Four spin-½ fermions in a double well, in one dimension

Four spin-½ fermions (ħ = m = 1) move in the continuum on the whole line, in the potential v(x) = −4/cosh²(x + 1.5) − 5/cosh²(x − 1.5). They have the softened dipolar repulsion w(r) = 2/(r² + 1)^(3/2). E is the lowest singlet, and E′ the lowest triplet.

Bounds, including those on v and orbital energies, are rounded outwards (lower ones down, upper ones up). Gaps come from the printed numbers.

Cutting the line at ±15 with Neumann conditions can only lower E, and v ≥ −0.001 outside. With one, two, three or four particles out there, their repulsion dropped and the rest bounded as below, the energy is at least −8.832 − 0.001 = −8.833, −6.531 − 2 × 0.001 = −6.533, −3.715 − 3 × 0.001 = −3.718 or −4 × 0.001 = −0.004. So a lower bound for |x| < 15 holds on the whole line, up to −8.833.

Inside the cuts, orbitals 1 to 5 have energies of at least −3.715, −2.903, −1.657, −0.993, −0.244. Dropping w gives E ≥ −2 × 3.715 − 2 × 2.903 = −13.236.

A preliminary trial state gives E ≤ −10.23. Bazley's inequality w ≥ P[P(w + c)⁻¹P]⁻¹P − c holds for any projection P and shift c > 0. If P keeps the orbital products with energy under the cutoff −10.23 + 6c, all others stay at or above −10.23, and a finite matrix gives the bound. Projected singly, the pairs in the orbitals (1,1,2,2), even or odd under exchange, would trade means for harmonic means:
pair | number | ⟨w⟩ | 1/⟨1/(w + 0.1)⟩ − 0.1
(1,1) even | 1 | 1.388 | 1.083
(1,2) odd | 3 | 0.107 − 0.008 ≈ 0.099 | 0.075
(1,2) even | 1 | 0.107 + 0.008 ≈ 0.115 | 0.076
(2,2) even | 1 | 1.319 | 0.931
First order is about −13.236 + 1.388 + 3 × 0.099 + 0.115 + 1.319 ≈ −10.117. The cutoff −9.63 keeps 20 singlets and gives −10.613. The best trial state's main configurations in the first eight orbitals have these uncertified weights.
orbitals | energy | in that matrix's lowest state | in the best trial state
(1,1,2,2) | −2 × 3.715 − 2 × 2.903 = −13.236 | 0.9828 | 0.9533
(1,1,2,4) | −2 × 3.715 − 2.903 − 0.993 = −11.326 | 0.0060 | 0.0073
(1,1,2,5) | −2 × 3.715 − 2.903 − 0.244 = −10.577 | 0.0021 | 0.0054
(1,2,2,5) | −3.715 − 2 × 2.903 − 0.244 = −9.765 | 0.0014 | 0.0042
(1,1,4,4) | −2 × 3.715 − 2 × 0.993 = −9.416 | left out | 0.0037
(2,2,3,3) | −2 × 2.903 − 2 × 1.657 = −9.120 | left out | 0.0035
(1,2,2,4) | −3.715 − 2 × 2.903 − 0.993 = −10.514 | 0.0017 | 0.0031
all others | – | 0.0060 | 0.0195

Rayleigh–Ritz with walls at ±15 gives upper bounds, and gaps are relative to w's effect, 2.98.
c | cutoff | Neumann states | lower | upper | gap | time
0.1 | −9.63 | 20 | −10.62 | −10.18 | 15% | 0.099 s
0.3 | −8.43 | 57 | −10.40 | −10.22 | 6.0% | 0.13 s
0.5 | −7.23 | 161 | −10.337 | −10.241 | 3.2% | 0.23 s
0.7 | −6.03 | 428 | −10.301 | −10.248 | 1.8% | 0.46 s
1 | −4.23 | 1308 | −10.278 | −10.253 | 0.84% | 2.2 s
So −10.278 ≤ E ≤ −10.253. Removing particles in turn (the least spin is lowest, by Lieb–Mattis) leaves three particles in [−8.823, −8.810], costing 1.430 to 1.468, then two particles in [−6.53086, −6.53084], costing 2.27914 to 2.29216, then one particle in [−3.71432, −3.71431], costing 2.81652 to 2.81655.

The same method encloses the other states.
state | bound without w (inside the cuts) | main orbitals and weight | lower | upper | minus E
lowest triplet | −11.990 | (1,1,2,3), 58% | −9.219 | −9.161 | [1.034, 1.117]
lowest quintet | −9.268 | (1,2,3,4), 84% | −7.596 | −7.534 | [2.657, 2.744]
The ratio of the quintet's excitation energy to the triplet's lies in [2.37, 2.66].

Other repulsions give:
w | E | E′ − E
0.2/(r² + 1)^(3/2) | [−12.9252, −12.9238] | [1.2545, 1.2575]
0.5/(r² + 1)^(3/2) | [−12.4685, −12.4623] | [1.2463, 1.2685]
1/(r² + 1)^(3/2) | [−11.722, −11.706] | [1.206, 1.258]
3/(r² + 1)^(3/2) | [−8.967, −8.879] | [0.639, 0.917]